Lehmann's bounds on three ¹Σg⁺ levels of Li₃⁷⁺ (line, R = 0.8 bohr)

Two electrons move in the continuum around fixed nuclei: Li(1), Li(2) and Li(3) lie on a line in that order, with spacing R, where R = 0.8. In atomic units Ĥ = h₁ + h₂ + 1/r₁₂, with h = −∇²/2 − 3/r_Li(1) − 3/r_Li(2) − 3/r_Li(3). Energies omit the nuclear repulsion, 2·9/0.8 + 9/1.6 = 28.125. The point group is D∞h, of whose rotations about the z axis only multiples of 45° are used to sort the states. In the sector ¹Σg⁺ (totally symmetric), the levels are E₀ ≤ E₁ ≤ …, with each multiplet counted once. Enclose the lowest few together.

Energy bounds are rounded outwards (lower ones and ρ down, upper ones up), and certified gaps are rounded up. Heights above E₀ and their percentages come from the printed bounds.

The states of h below −1.82 are counted by the eigenvalues above 1 of its Birman–Schwinger kernel. Expanding that in 1950 Sturmians, with a bound on the rest, shows that eigenvalue number 32 is at most 0.968, so there are only 31: 6×σg + 5×σu + 4×πu + 2×πg + 2×δg + δu + φu. Gaussian orbitals |i⟩ approximate those, and 2×πu + 2×σg + πg + 2×σu + δg more allow for correlation. Bounds on their residuals prove h ≥ Σ eᵢ|i⟩⟨i| − 1.82(1 − P), where P projects on all 43. These are the main ones used below, with their radius about the centre of charge, their mean inverse distance from each kind of centre (which shows where they sit) and their e:

orbital | √⟨r²⟩ | ⟨1/r_Li(1)⟩ | ⟨1/r_Li(2)⟩ | e
1σg | 0.586 | 1.46 | 2.83 | −12.307
1σu | 0.880 | 1.99 | 1.33 | −9.880
2σg | 0.934 | 1.78 | 1.92 | −7.748
3σg | 1.4 | 0.84 | 0.97 | −4.839
4σg | 2.0 | 0.70 | 0.79 | −3.389
5σg | 2.6 | 0.51 | 0.53 | −2.648

Without repulsion a configuration has its bare energy, the sum of its e. A state with an electron outside P is only known to lie above −12.307 − 1.82 = −14.127, a ceiling on every bound from these orbitals. Bazley's projection restores part of the repulsion: by Cauchy–Schwarz, 1/r₁₂ is at least the operator that is (Q r₁₂ Q)⁻¹ on a set Q of configurations and 0 elsewhere, so that replacement lowers every level.

Alone in Q, a configuration is lifted by 1/⟨r₁₂⟩, which is less than its true ⟨1/r₁₂⟩, while the others stay at their bare energies. The lowest few are:

sector | configuration | bare | ⟨r₁₂⟩ | bare + 1/⟨r₁₂⟩ | ⟨1/r₁₂⟩
¹Σg⁺ | (1σg)² | −12.307 − 12.307 = −24.614 | 0.7462 | −23.27 | 1.81
¹Σg⁺ | 1σg 2σg | −12.307 − 7.748 = −20.055 | 0.9470 | −19.00 | 1.69
¹Σg⁺ | (1σu)² | −9.880 − 9.880 = −19.760 | 1.097 | −18.85 | 1.42
¹Σg⁺ | 1σg 3σg | −12.307 − 4.839 = −17.146 | 1.397 | −16.43 | 0.919
¹Σg⁺ | 1σg 4σg | −12.307 − 3.389 = −15.696 | 1.971 | −15.19 | 0.701
¹Σg⁺ | (2σg)² | −7.748 − 7.748 = −15.496 | 1.158 | −14.63 | 1.33
¹Σg⁺ | 1σg 5σg | −12.307 − 2.648 = −14.955 | 2.485 | −14.55 | 0.517

That projection supplies a ρ ≤ Eₙ. Take the lowest n Ritz functions ψ of K correlated Gaussians, with upper bounds λ and residuals r = (Ĥ − λ)ψ. If their matrix of (Ĥ − x)(Ĥ − ρ) has k negative eigenvalues, then at least k levels lie between x and ρ, so Eₙ₋ₖ > x. That is Lehmann's bound. Even with half its kinetic energy, h is certified to stay above −17.4. So with T the electrons' kinetic energy and any s > 0, Ĥ + c ≥ (T + s)/2 for c = 34.8 + s/2. Dividing the product by Ĥ + c gives a weighted bound, in which (ρ + c)μ takes the place of ‖r‖² when x is near λ, for a certified μ ≥ 2⟨r|(T + s)⁻¹|r⟩. For comparison, "one by one" estimates the gap from applying that to single functions from the top down, each taking as its ρ the better of the result for the level above and Bazley's bound on it.

¹Σg⁺ has 8·9/2 (σg⊗σg) + 7·8/2 (σu⊗σu) + 6·7/2 (πu⊗πu) + 3·4/2 (πg⊗πg) + 3·4/2 (δg⊗δg) + 1·2/2 (δu⊗δu) + 1·2/2 (φu⊗φu) = 99 configurations. With Q made from the lowest orbitals:

orbitals | size of Q | E₀ ≥ | E₁ ≥ | E₂ ≥ | E₃ ≥
1 | 1 | −23.274 | −20.055 | −19.760 | −17.146
2 | 2 | −23.225 | −20.055 | −18.793 | −17.146
3 | 4 | −23.158 | −19.032 | −18.382 | −17.146
5 | 5 | −23.145 | −19.031 | −18.381 | −17.146
8 | 9 | −23.128 | −19.029 | −18.363 | −16.401
12 | 16 | −23.116 | −19.000 | −18.327 | −16.390
18 | 29 | −23.107 | −18.995 | −18.315 | −16.364
31 | 54 | −23.099 | −18.984 | −18.300 | −16.360
37 | 75 | −23.069 | −18.964 | −18.254 | −16.325
43 | 99 | −23.024 | −18.906 | −18.157 | −16.314

Take n = 3, ρ = −16.314, s = 10 and c = 39.8. In brackets is each Ritz value's gap to its weighted lower bound, with both rounded outwards:

K | λ₀ | λ₁ | λ₂ | seconds
12 | −22.858 (0.576) | −18.735 (1.844) | −17.896 (2.398) | 0.4
24 | −22.919 (0.133) | −18.807 (0.618) | −17.978 (0.779) | 0.9
48 | −22.933 (0.021) | −18.835 (0.072) | −18.001 (0.146) | 2.1
96 | −22.9352 (0.0028) | −18.8380 (0.0083) | −18.005 (0.015) | 8.5
192 | −22.93550 (0.00022) | −18.83834 (0.00072) | −18.0058 (0.0014) | 37
384 | −22.935522 (0.000025) | −18.838371 (0.000080) | −18.00590 (0.00017) | 150

At K = 384, the certified gaps compare with the estimates from the matrix's diagonal alone:

level | ‖r‖²/(ρ − λ) | unweighted gap | μ(ρ + c)/(ρ − λ) | weighted gap | one by one
E₀ | 0.605/6.621522 ≈ 0.091 | 0.092 | 6.67×10⁻⁶·23.486/6.621522 ≈ 2.4×10⁻⁵ | 0.000025 | 3.4×10⁻⁵
E₁ | 0.621/2.524371 ≈ 0.25 | 0.25 | 8.58×10⁻⁶·23.486/2.524371 ≈ 8.0×10⁻⁵ | 0.000080 | 0.00022
E₂ | 0.596/1.69190 ≈ 0.35 | 0.36 | 1.18×10⁻⁵·23.486/1.69190 ≈ 0.00016 | 0.00017 | 0.00016

level | leading configurations (uncertified) | best enclosure | height above E₀
E₀ | (1σg)² 97% | [−22.935547, −22.935522] | —
E₁ | (1σu)² 48%, 1σg 2σg 48% | [−18.838451, −18.838371] | [4.097071, 4.097176] (±0.0013%)
E₂ | 1σg 2σg 49%, (1σu)² 48% | [−18.00607, −18.00590] | [4.929452, 4.929647] (±0.0020%)